Two fermions and an impurity in a one-dimensional trap

Two identical fermions A of mass 1 and an atom B of mass 1 move on a continuous line, each in a harmonic trap with ħ = ω = 1. Pairs repel by gδ(x − x′), with g(AB) = 1. E is the lowest level of odd parity of the internal motion, without the centre of mass's ½.

Bounds are rounded outwards (lower ones down, upper ones up); a tiny safety margin can shift even round values. Gaps come from the printed numbers.

In mass-scaled coordinates this is a plane oscillator, where a pair of reduced mass μ makes a δ line of strength γ = g√μ: 1√(1/2) = 0.70711 for AB. Each ordering fills a wedge of angle φ, with cos²φ = (1/2) × (1/2)/1² = 1/4 (60.00°) for AAB and cos²φ = (1/2) × (1/2)/1² = 1/4 (60.00°) for ABA. Free levels are 2, 4, 4, 6, 6, 6, 8, 8, …, and hard cores on all three pairs give 1 + 180°/60.00° in AAB, so 2 ≤ E ≤ 4.

In the free state with (0, 1) quanta along and across AA, √π V = 2 × 0.70711 × 3/4 ≈ 1.061, so first order estimates 2 + 1.061/√π = 2.599.

Weinstein weakens each line by letting it act on only n Hermite modes. With G their free resolvent, each negative eigenvalue of 1/γ + G(ε) is a level lifted above ε. Take ε = 2.49 and the mode x exp(−x²/2), which leaves 0.99 for the motion across. On one line G = Γ(−0.245)/2Γ(0.255) = −0.7006. Between lines whose directions differ by θ, √π G = Σⱼ C(2j, j) 4⁻ʲ cos²ʲ⁻¹θ (cos²θ − 2j sin²θ)/(2j + 2 − ε):
AB and the other AB, θ = 180° − 60.00°: −√(1/4) × [−1/0.49 − (5/8)/1.51 − (33/128)/3.51 − (85/1024)/5.51 − 0.0246/7.51 + …], so the whole series gives G = 0.7186.
On the normalized difference of the AB modes, 1/γ + G = 1.4142 − 0.7006 − 0.7186 ≈ −0.0050. Of one free level under 2.49, none can stay, so E ≥ 2.49. At 2.54, 0.159 lifts zero of one, too few.

Rayleigh–Ritz with polynomials in each wedge's polar coordinates gives upper bounds. Gaps are relative to the shift from 2, about 0.494.
n | trial functions | lower | upper | gap | time
1 | 4 | 2.491 | 2.537 | 9.3% | 40 ms
2 | 12 | 2.49324 | 2.49379 | 0.11% | 50 ms
4 | 40 | 2.493478 | 2.493518 | 0.0081% | 60 ms
8 | 84 | 2.4935103 | 2.4935164 | 0.0012% | 70 ms
16 | 180 | 2.49351536 | 2.49351635 | 0.00020% | 0.11 s
So 2.49351536 ≤ E ≤ 2.49351635.

The same methods enclose the other low levels of this symmetry.
level | free | bounds (lower at n = 8) | all cores hard
second | 4 | [4.000000, 4.000001] | 1 + 180°/60.00° ≈ 4.000 in ABA
third | 4 | [4.433874, 4.433892] | 3 + 180°/60.00° ≈ 6.000 in AAB
fourth | 6 | [6.000000, 6.000001] | 3 + 180°/60.00° ≈ 6.000 in ABA
fifth | 6 | [6.249727, 6.249729] | 1 + 360°/60.00° ≈ 7.000 in AAB
sixth | 6 | [6.399033, 6.399065] | 5 + 180°/60.00° ≈ 8.000 in AAB

Scaling all couplings:
g(AB) | lower at n = 16 | upper
0.1 | 2.0586716 | 2.0586717
0.5 | 2.2713333 | 2.2713336
2 | 2.8255254 | 2.8255294
10 | 3.626150 | 3.626164